H in a harmonic wire, odd in z: a two-sided bound from Temple's inequality, and the terms that raise the lower bound

An electron moves at distance r from a charge 1 fixed at the origin, and at distance ρ from the z axis. A harmonic trap centred on the origin has frequency 0 along z and 0.1 across. E is the lowest level with angular momentum 0 about the z axis that is odd in z. In atomic units
  H = −∇²/2 + V, with V = ρ²/200 − 1/r.
The task is to bound E from both sides, without a basis set. Proved bounds are rounded outwards at each step, starting from unrounded values. The window and the final percentages come from the printed energies, and a number after “at most” is rounded up.

The configurations are 0 ≤ ρ ≤ r. The lowest state is unique and has no nodes beyond those that its symmetry forces, so it is χ times a function of r and ρ, where χ = z. As ∇²χ = 0, ∇²(χf) = χΔf, where Δf = ∇²f + 2∇χ·∇f/χ. Then
  |∇r|² = 1, |∇ρ|² = 1, ∇r·∇ρ = ρ/r, Δr = 4/r, Δρ = 1/ρ.

Let E₁ be the next level among states of this form, or the start of their continuum if there is none. On these states (H − E)(H − E₁) ≥ 0, as no level lies between. For a trial state with mean ⟨H⟩ < E₁ and variance σ² = ⟨H²⟩ − ⟨H⟩², that gives
  ⟨H⟩ − σ²/(E₁ − ⟨H⟩) ≤ E ≤ ⟨H⟩ (Temple's inequality).
E₁ may be replaced by a proved lower bound that is still above ⟨H⟩, but not by a variational estimate, which is too high. So first bound E₁ from below.

Share the kinetic energy between K = −κ∇²/2 − 1/r and L = −η²∇²/2 + ρ²/200, with κ + η² = 1.
Take K first. This is hydrogen-like, with levels −1/(2κn²), and among all states with this symmetry there is one with n = 2 below those with n = 3. So its two lowest levels are at least K₀ = −1/(8κ) and K₁ = −1/(18κ).
Now take L. This is an oscillator with frequencies 0.1η across the axis and 0 along it. Motion along the axis is free, so the spectrum is continuous from its lowest point. So its two lowest levels are at least L₀ = 0.1η and L₁ = 0.1η.
By Weyl's inequality, E₁ is at least K₁ + L₀ and at least K₀ + L₁. Scan η from 0 to 0.95 in steps of 0.05. Some of the results, including the best, are:
  η | K₁ + L₀ | K₀ + L₁
  0 | −0.056 | −0.125
  0.3 | −0.032 | −0.108
  0.6 | −0.027 | −0.136
  0.9 | −0.203 | −0.568
  0.5 | −0.025 | −0.117
The best is η = 0.5, which proves E₁ ≥ −0.025.

Another way is to use 1/r ≤ 1/|z|. The motions along and across the axis then separate. Along it, an odd state vanishes at z = 0, so it obeys the radial equation of a hydrogen-like s state, whose two lowest levels are −1/2 and −1/8. Across it, there is an oscillator of frequency 0.1, whose two lowest levels with this angular momentum are 0.1 and 0.3. Exciting one or the other gives at least −0.025 or −0.200, which proves E₁ ≥ −0.200.

The better of these is E₁ ≥ −0.025. Now take ψ = χP exp(−S). For any function g,
  H(χg exp(−S)) = χ(Wg + ∇S·∇g − Δg/2) exp(−S), with W = V + ΔS/2 − |∇S|²/2.
The variance is the mean square of Hψ/ψ − ⟨H⟩, the deviation of the local energy. Each round shows how much of it lies in a few regions, but chooses its term by scanning a fixed list of 19 terms for P and 3 for S, with S limited to three terms in all. A constant in a denominator is tried at two values, and the better is used. Terms are ranked by the lower bound that they give. The best term, one of the next four, the one with the lowest ⟨H⟩ and a few drawn at random are shortlisted and optimized more thoroughly, and the best of them is kept. A large variational calculation, which is no part of the proof, is done first to set the regions and the constants, to measure gains and to judge when to stop.
The tables below are only computed. Those of the shortlists use unrounded values, and leave out near-ties with the best. For each state that is kept, P is optimized again after S is rounded, and ⟨H⟩ and σ² are enclosed by quadrature with rigorous error bounds.

Start with S = 0.6r and P = 1. The local energy is
  W = 0.2/r − 0.18 + 0.005ρ²,
so its mean and variance follow from those of its terms, which are shown rounded:
  term | mean | covariances with the terms so far
  1/r | 0.300000 | 0.03000
  ρ² | 8.3333 | −0.833, 115.7
Then ⟨H⟩ ≈ −0.07833 and σ² ≤ 0.00243. Temple's correction is at most 0.00243/0.0533 ≤ 0.0456, which proves −0.1240 ≤ E ≤ −0.0783.

Round 1. Of four regions, which may overlap, those with the most variance are:
  region | probability | share of σ² | mean deviation there
  r < 2 | 10% | 16% | 0.042
  r > 6 | 16% | 60% | 0.039
  ρ > 4 | 15% | 60% | 0.073
With S = αr, some shortlisted terms for P have these values of ∇S·∇g − Δg/2:
  g = r²: 2αr − 5
  g = ρ⁴/r³: −8ρ²/r³ + 12ρ⁴/r⁵ + αρ⁴/r⁴
  g = ρ²/(50 + r²): −2/(50 + r²) + 2αρ²/(r(50 + r²)) + 9ρ²/(50 + r²)² − 2αrρ²/(50 + r²)² − 4r²ρ²/(50 + r²)³
  g = r³: 3αr² − 9r
  g = r² − ρ²: −3 + 2αr − 2αρ²/r
With all the parameters optimized again for each shortlisted term:
  term | its coefficient | ⟨H⟩ | σ² | lower bound
  r² in P | −0.0064 | −0.080603 | 0.00133 | −0.1045
  ρ² in S | 0.024 | −0.084632 | 1.34×10⁻⁴ | −0.08687
  ρ⁴/r³ in P | −0.044 | −0.080745 | 0.00189 | −0.1147
  ρ²/(50 + r²) in P | −1.5 | −0.083250 | 6.78×10⁻⁴ | −0.09488
  r³ in P | −0.00048 | −0.080356 | 0.00155 | −0.1084
  r² − ρ² in P | 0.017 | −0.080217 | 0.00209 | −0.1181
Keep ρ² in S. Rounded, S = 0.51r + 0.024ρ² and P = 1.
Then ⟨H⟩ ≈ −0.084689 and σ² ≤ 1.32×10⁻⁴. Temple's correction is at most 1.32×10⁻⁴/0.0596 ≤ 0.00222, which proves −0.08691 ≤ E ≤ −0.08468.

Round 2. Of four regions, which may overlap, those with the most variance are:
  region | probability | share of σ² | mean deviation there
  r < 2 | 8% | 7% | 0.005
  r > 6 | 17% | 42% | 0.013
  ρ > 4 | 9% | 39% | 0.009
With S = αr + βρ², some shortlisted terms for P have these values of ∇S·∇g − Δg/2:
  g = ρ²/(2 + r): −2/(2 + r) + 2αρ²/(r(2 + r)) + 4βρ²/(2 + r) + 4ρ²/(r(2 + r)²) − αρ²/(2 + r)² − 2βρ⁴/(r(2 + r)²) − ρ²/(2 + r)³
  g = ρ⁴/r: −8ρ²/r + 5ρ⁴/r³ + 3αρ⁴/r² + 8βρ⁴/r − 2βρ⁶/r³
  g = ρ⁴/r²: −8ρ²/r² + 9ρ⁴/r⁴ + 2αρ⁴/r³ + 8βρ⁴/r² − 4βρ⁶/r⁴
  g = ρ²/(50 + r²): −2/(50 + r²) + 2αρ²/(r(50 + r²)) + 4βρ²/(50 + r²) + 9ρ²/(50 + r²)² − 2αrρ²/(50 + r²)² − 4βρ⁴/(50 + r²)² − 4r²ρ²/(50 + r²)³
With all the parameters optimized again for each shortlisted term:
  term | its coefficient | ⟨H⟩ | σ² | lower bound
  ρ²/(2 + r) in P | 0.078 | −0.0850161 | 3.17×10⁻⁵ | −0.085544
  ρ⁴/r in P | −0.00065 | −0.0846966 | 1.09×10⁻⁴ | −0.08652
  ρ⁴/r² in P | 0.0026 | −0.0846753 | 1.27×10⁻⁴ | −0.08681
  ρ²/(50 + r²) in P | 1.0 | −0.0850599 | 2.23×10⁻⁵ | −0.085432
Keep ρ²/(50 + r²) in P. Rounded, S = 0.515r + 0.033ρ² and P = 1 + ρ²/(50 + r²).
Then ⟨H⟩ ≈ −0.0850570 and σ² ≤ 2.28×10⁻⁵. Temple's correction is at most 2.28×10⁻⁵/0.0600 ≤ 3.80×10⁻⁴, which proves −0.085438 ≤ E ≤ −0.085057.

Round 3. Of four regions, which may overlap, those with the most variance are:
  region | probability | share of σ² | mean deviation there
  r > 6 | 16% | 57% | 0.0068
  ρ < 0.6 | 6% | 14% | −0.0011
  ρ > 4 | 9% | 33% | 0.0018
With S = αr + βρ², some shortlisted terms for P have these values of ∇S·∇g − Δg/2:
  g = r²: −5 + 2αr + 4βρ²
  g = r: −2/r + α + 2βρ²/r
With all the parameters optimized again for each shortlisted term:
  term | its coefficient | ⟨H⟩ | σ² | lower bound
  ρ⁴/r² in P | 0.0028 | −0.0850790 | 1.75×10⁻⁵ | −0.085370
  r² in P | −0.0031 | −0.0851673 | 5.58×10⁻⁶ | −0.085260
  r² in S | 0.0037 | −0.0851751 | 3.44×10⁻⁶ | −0.085232
  r in P | 0.096 | −0.0851665 | 5.66×10⁻⁶ | −0.085261
Keep r² in S. Rounded, S = 0.5r + 0.03ρ² + 0.0037r² and P = 1 + 0.83ρ²/(50 + r²).
Then ⟨H⟩ ≈ −0.08517518 and σ² ≤ 3.46×10⁻⁶. Temple's correction is at most 3.46×10⁻⁶/0.0601 ≤ 5.76×10⁻⁵, which proves −0.0852328 ≤ E ≤ −0.0851751.

Round 4. Of four regions, which may overlap, those with the most variance are:
  region | probability | share of σ² | mean deviation there
  r > 6 | 14% | 52% | −0.0009
  ρ < 0.6 | 7% | 7% | −0.0005
  ρ > 4 | 8% | 36% | −0.0009
With S = αr + βρ² + γr², some shortlisted terms for P have these values of ∇S·∇g − Δg/2:
  g = ρ⁶/r⁵: −18ρ⁴/r⁵ + 25ρ⁶/r⁷ + αρ⁶/r⁶ + 12βρ⁶/r⁵ − 10βρ⁸/r⁷ + 2γρ⁶/r⁵
  g = 1/(10 + r²): 5/(10 + r²)² − 2αr/(10 + r²)² − 4βρ²/(10 + r²)² − 4γr²/(10 + r²)² − 4r²/(10 + r²)³
  g = ρ²: −2 + 2αρ²/r + 4βρ² + 4γρ²
With all the parameters optimized again for each shortlisted term:
  term | its coefficient | ⟨H⟩ | σ² | lower bound
  ρ⁶/r⁵ in P | 0.0019 | −0.08517716 | 2.69×10⁻⁶ | −0.0852219
  ρ²/(10 + r²) in P | 0.025 | −0.08517563 | 3.23×10⁻⁶ | −0.0852293
  1/(10 + r²) in P | 0.12 | −0.08517529 | 3.39×10⁻⁶ | −0.0852317
  ρ² in P | −0.0087 | −0.08518128 | 1.16×10⁻⁶ | −0.0852005
Keep ρ² in P. Rounded, S = 0.502r + 0.0237ρ² + 0.0032r² and P = 1 + 0.94ρ²/(50 + r²) − 0.0087ρ².
Then ⟨H⟩ ≈ −0.08518179 and σ² ≤ 1.14×10⁻⁶. Temple's correction is at most 1.14×10⁻⁶/0.0601 ≤ 1.90×10⁻⁵, which proves −0.0852008 ≤ E ≤ −0.0851817.

Round 5. Of four regions, which may overlap, those with the most variance are:
  region | probability | share of σ² | mean deviation there
  r < 2 | 8% | 26% | −0.0002
  r > 6 | 14% | 35% | −0.0005
  ρ > 4 | 8% | 20% | −0.0004
With S = αr + βρ² + γr², some shortlisted terms for P have these values of ∇S·∇g − Δg/2:
  g = rρ²: −2r − 4ρ²/r + 3αρ² + 4βrρ² + 2βρ⁴/r + 6γrρ²
  g = 1/(50 + r²): 5/(50 + r²)² − 2αr/(50 + r²)² − 4βρ²/(50 + r²)² − 4γr²/(50 + r²)² − 4r²/(50 + r²)³
  g = ρ⁴: −8ρ² + 4αρ⁴/r + 8βρ⁴ + 8γρ⁴
  g = r²ρ²: −2r² − 9ρ² + 4αrρ² + 4βr²ρ² + 4βρ⁴ + 8γr²ρ²
With all the parameters optimized again for each shortlisted term:
  term | its coefficient | ⟨H⟩ | σ² | lower bound
  rρ² in P | −0.00014 | −0.08518114 | 1.15×10⁻⁶ | −0.0852003
  1/(50 + r²) in P | 3.8 | −0.08518256 | 8.89×10⁻⁷ | −0.0851973
  ρ²/(2 + r) in P | 0.017 | −0.08518198 | 7.07×10⁻⁷ | −0.0851937
  ρ⁴ in P | 0.000021 | −0.08518256 | 7.02×10⁻⁷ | −0.0851942
  r²ρ² in P | 0.0000050 | −0.08518140 | 1.13×10⁻⁶ | −0.0852003
  ρ⁴/(10 + r)² in P | 0.0064 | −0.08518260 | 6.99×10⁻⁷ | −0.0851942
Keep ρ²/(2 + r) in P, although ρ⁴/(10 + r)² in P gives a lower ⟨H⟩. Rounded, S = 0.5017r + 0.0225ρ² + 0.0032r² and P = 1 + 0.73ρ²/(50 + r²) − 0.00962ρ² + 0.017ρ²/(2 + r).
Then ⟨H⟩ ≈ −0.08518212 and σ² ≤ 7.10×10⁻⁷. Temple's correction is at most 7.10×10⁻⁷/0.0601 ≤ 1.19×10⁻⁵, which proves −0.0851941 ≤ E ≤ −0.0851821.

Round 6. Of four regions, which may overlap, those with the most variance are:
  region | probability | share of σ² | mean deviation there
  r > 6 | 14% | 66% | −0.0002
  ρ < 0.6 | 7% | 8% | −0.00057
  ρ > 4 | 9% | 41% | within ±0.00005
With S = αr + βρ² + γr², some shortlisted terms for P have these values of ∇S·∇g − Δg/2:
  g = ρ⁴/r²: −8ρ²/r² + 9ρ⁴/r⁴ + 2αρ⁴/r³ + 8βρ⁴/r² − 4βρ⁶/r⁴ + 4γρ⁴/r²
  g = r³: −9r + 3αr² + 6βrρ² + 6γr³
  g = ρ⁴/r: −8ρ²/r + 5ρ⁴/r³ + 3αρ⁴/r² + 8βρ⁴/r − 2βρ⁶/r³ + 6γρ⁴/r
With all the parameters optimized again for each shortlisted term:
  term | its coefficient | ⟨H⟩ | σ² | lower bound
  ρ⁴/r² in P | 0.00067 | −0.085183109 | 3.22×10⁻⁷ | −0.08518846
  ρ⁴ in P | 0.000025 | −0.085183362 | 2.03×10⁻⁷ | −0.08518674
  r³ in P | no gain (meaning under about 1% of what is left to gain)
  ρ²/(r(2 + r)) in P | no gain
  ρ⁴/r in P | 0.00015 | −0.085183365 | 2.14×10⁻⁷ | −0.08518692
  ρ²/(10 + r²) in P | −0.019 | −0.085181962 | 6.98×10⁻⁷ | −0.08519356
Keep ρ⁴ in P, although ρ⁴/r in P gives a lower ⟨H⟩. Rounded, S = 0.5022r + 0.02ρ² + 0.0031r² and P = 1 + 0.784ρ²/(50 + r²) − 0.0136ρ² + 0.01823ρ²/(2 + r) + 0.00002453ρ⁴.
Then ⟨H⟩ ≈ −0.085183209 and σ² ≤ 2.18×10⁻⁷. Temple's correction is at most 2.18×10⁻⁷/0.0601 ≤ 3.63×10⁻⁶, which proves −0.08518684 ≤ E ≤ −0.08518320.

Round 7. Of four regions, which may overlap, those with the most variance are:
  region | probability | share of σ² | mean deviation there
  r > 6 | 14% | 63% | −0.00043
  ρ < 0.6 | 7% | 17% | within ±0.000005
  ρ > 4 | 8% | 20% | −0.00029
With S = αr + βρ² + γr², some shortlisted terms for P have these values of ∇S·∇g − Δg/2:
  g = r² − ρ²: −3 + 2αr − 2αρ²/r + 4γr² − 4γρ²
With all the parameters optimized again for each shortlisted term:
  term | its coefficient | ⟨H⟩ | σ² | lower bound
  r² − ρ² in P | no gain
  r²ρ² in P | 0.0000033 | −0.085183414 | 1.97×10⁻⁷ | −0.08518669
  1/(50 + r²) in P | 3.0 | −0.085183918 | 7.38×10⁻⁸ | −0.08518514
  ρ²/(10 + r) in P | no gain
  ρ⁴/(10 + r)² in P | −0.0043 | −0.085183359 | 1.92×10⁻⁷ | −0.08518655
Keep 1/(50 + r²) in P. Rounded, S = 0.5r + 0.0206ρ² + 0.0027r² and P = 1 + 0.9ρ²/(50 + r²) − 0.01413ρ² + 0.0155ρ²/(2 + r) + 0.0000265ρ⁴ + 3.1/(50 + r²).
Then ⟨H⟩ ≈ −0.085183919 and σ² ≤ 7.42×10⁻⁸. Temple's correction is at most 7.42×10⁻⁸/0.0601 ≤ 1.24×10⁻⁶, which proves −0.08518516 ≤ E ≤ −0.08518391.
Only seven rounds were planned, so stop here.

The window is 1.3×10⁻⁶ wide, at most 6.8×10⁻⁶ of the binding energy below the continuum for this symmetry at 0.1. The large variational calculation gives E ≈ −0.08518404 and E₁ ≤ 0.027 (computed). So 90% of the window lies below E, and a better bound on E₁ could cut Temple's correction by at most 47%.